The spinless Salpeter equation for a particle of mass 1 in an inverse cube root

In the continuum in three dimensions (ħ = c = 1), H = √(p² + 1) + V(r), with V = −1/r^(1/3). Bound the lowest level E for ℓ = 0, 1 and 3. Gaps are relative to the binding energy below 1.

Bounds are rounded outwards (lower ones down, upper ones up). Gaps and other percentages come from the printed numbers.

Two local substitutes for the root give lower bounds. One is Herbst's inequality, which in the sector ℓ is |p| ≥ C/r with C = 2Γ(ℓ/2 + 1)²/Γ(ℓ/2 + ½)². It's applied after √(p² + 1) ≥ s|p| + √(1 − s²) for any s in [0, 1]. The other uses that the square root is operator monotone: for any φ(r), 1 + p² ≥ M = 1 + φ′ + (2ℓ + 2)φ/r − φ², so H ≥ V + √M if M ≥ 0. From above, the root lies below each tangent (1 + p² + μ²)/(2μ), which gives a Schrödinger operator, and Ritz's method can take it exactly in momentum space. All bounds are proved in interval arithmetic. Brackets show the gap to the best bound on the other side.

For ℓ = 0, where the binding energy is about 0.649 (uncertified):
- With C = 2/π and s = 0.54, V + 0.54C/r ≥ −0.6565, with its minimum at r ≈ 1.0, and the mass adds about 0.8417, so E ≥ 0.185 (26%).
- φ = 0.56 gives M = 1.12/r + 0.6864 and E ≥ 0.321 (4.6%), tightest at r ≈ 1.8.
- φ = 0.324 + 0.434r/(2 + r) gives M = 0.648/r + 0.895024 + 1.302/(2 + r) − 0.281232r/(2 + r) − 0.434r/(2 + r)² − 0.188356r²/(2 + r)² and E ≥ 0.3468 (0.59%), tightest at r ≈ 1.0 and 3.7.
- The best φ solves a Klein–Gordon problem: a validated node count shows 1 + p² ≥ max(0.3487 − V, 0)², so E ≥ 0.3487 (0.30%).
- The nonrelativistic tangent μ = 1 adds 1 to the level of p²/2 + V, at most −0.63149, so E ≤ 0.3686 (3.1%).
- The tangent μ = 1.14 adds about 1.00860 to the level of p²/2.28 + V, at most −0.64825, so E ≤ 0.3604 (1.8%).
- The radial function e^(−0.6r) has ⟨V⟩ ≈ −0.79943 and ⟨p²⟩ = 0.36, so Jensen's inequality would put its kinetic term below 1.16620. Its momentum density, ∝ p²/(p² + 0.36)⁴, gives about 1.15051, so E ≤ 0.3511 (0.37%).
- Polynomials of 4, 6 and 8 terms times e^(−1.2r) give E ≤ 0.350908, 0.350623 and 0.350620 (1.1 s).
So 0.3487 ≤ E ≤ 0.350620, a gap of 0.30%. The last Ritz step gained 0.16% of that.

For ℓ = 1, where the binding energy is about 0.501 (uncertified):
- With C = π/2 and s = 0.46, V + 0.46C/r ≥ −0.4529, with its minimum at r ≈ 3.2, and the mass adds about 0.8879, so E ≥ 0.435 (13%).
- φ = 0.5 gives M = 2/r + 0.75 and E ≥ 0.487 (2.4%), tightest at r ≈ 4.6.
- φ = 0.276 + 0.4106r/(5 + r) gives M = 1.104/r + 0.923824 + 2.053/(5 + r) − 0.2266512r/(5 + r) − 0.4106r/(5 + r)² − 0.16859236r²/(5 + r)² and E ≥ 0.49847 (0.15%), tightest at r ≈ 3.1 and 8.6.
- The best φ gives E ≥ 0.49898 (0.050%).
- The nonrelativistic tangent μ = 1 adds 1 to the level of p²/2 + V, at most −0.492460, so E ≤ 0.50754 (1.7%).
- The tangent μ = 1.11 adds about 1.005450 to the level of p²/2.22 + V, at most −0.502847, so E ≤ 0.50261 (0.72%).
- The radial function r e^(−0.49r) has ⟨V⟩ ≈ −0.608861 and ⟨p²⟩ = 0.2401, so Jensen's inequality would put its kinetic term below 1.113598. Its momentum density, ∝ p⁴/(p² + 0.2401)⁶, gives about 1.108671, so E ≤ 0.49981 (0.17%).
- Polynomials of 4, 6 and 8 terms times r e^(−0.8r) give E ≤ 0.4992395, 0.4992304 and 0.4992304 (1.4 s).
So 0.49898 ≤ E ≤ 0.4992304, a gap of 0.050%. The last Ritz step gained under 0.1% of that.

For ℓ = 3, where the binding energy is about 0.383 (uncertified):
- With C = 9π/8 and s = 0.39, V + 0.39C/r ≥ −0.3279, with its minimum at r ≈ 8.4, and the mass adds about 0.9208, so E ≥ 0.592 (6.6%).
- φ = 0.4 gives M = 3.2/r + 0.84 and E ≥ 0.6126 (1.2%), tightest at r ≈ 9.3.
- φ = 0.213 + 0.384r/(10 + r) gives M = 1.704/r + 0.954631 + 3.456/(10 + r) − 0.163584r/(10 + r) − 0.384r/(10 + r)² − 0.147456r²/(10 + r)² and E ≥ 0.61727 (0.027%), tightest at r ≈ 7.5 and 15.
- The best φ gives E ≥ 0.617345 (0.0072%).
- The nonrelativistic tangent μ = 1 adds 1 to the level of p²/2 + V, at most −0.3786637, so E ≤ 0.621337 (1.0%).
- The tangent μ = 1.08 adds about 1.0029630 to the level of p²/2.16 + V, at most −0.3845372, so E ≤ 0.618426 (0.28%).
- The radial function r³ e^(−0.42r) has ⟨V⟩ ≈ −0.4653108 and ⟨p²⟩ = 0.1764, so Jensen's inequality would put its kinetic term below 1.0846198. Its momentum density, ∝ p⁸/(p² + 0.1764)¹⁰, gives about 1.0830832, so E ≤ 0.617773 (0.11%).
- Polynomials of 4, 6 and 8 terms times r³ e^(−0.6r) give E ≤ 0.61737298, 0.61737269 and 0.61737269 (1.4 s).
So 0.617345 ≤ E ≤ 0.61737269, a gap of 0.0072%. The last Ritz step gained under 0.1% of that.

The step from ℓ = 0 to ℓ = 1 is therefore between 0.1483 and 0.1506.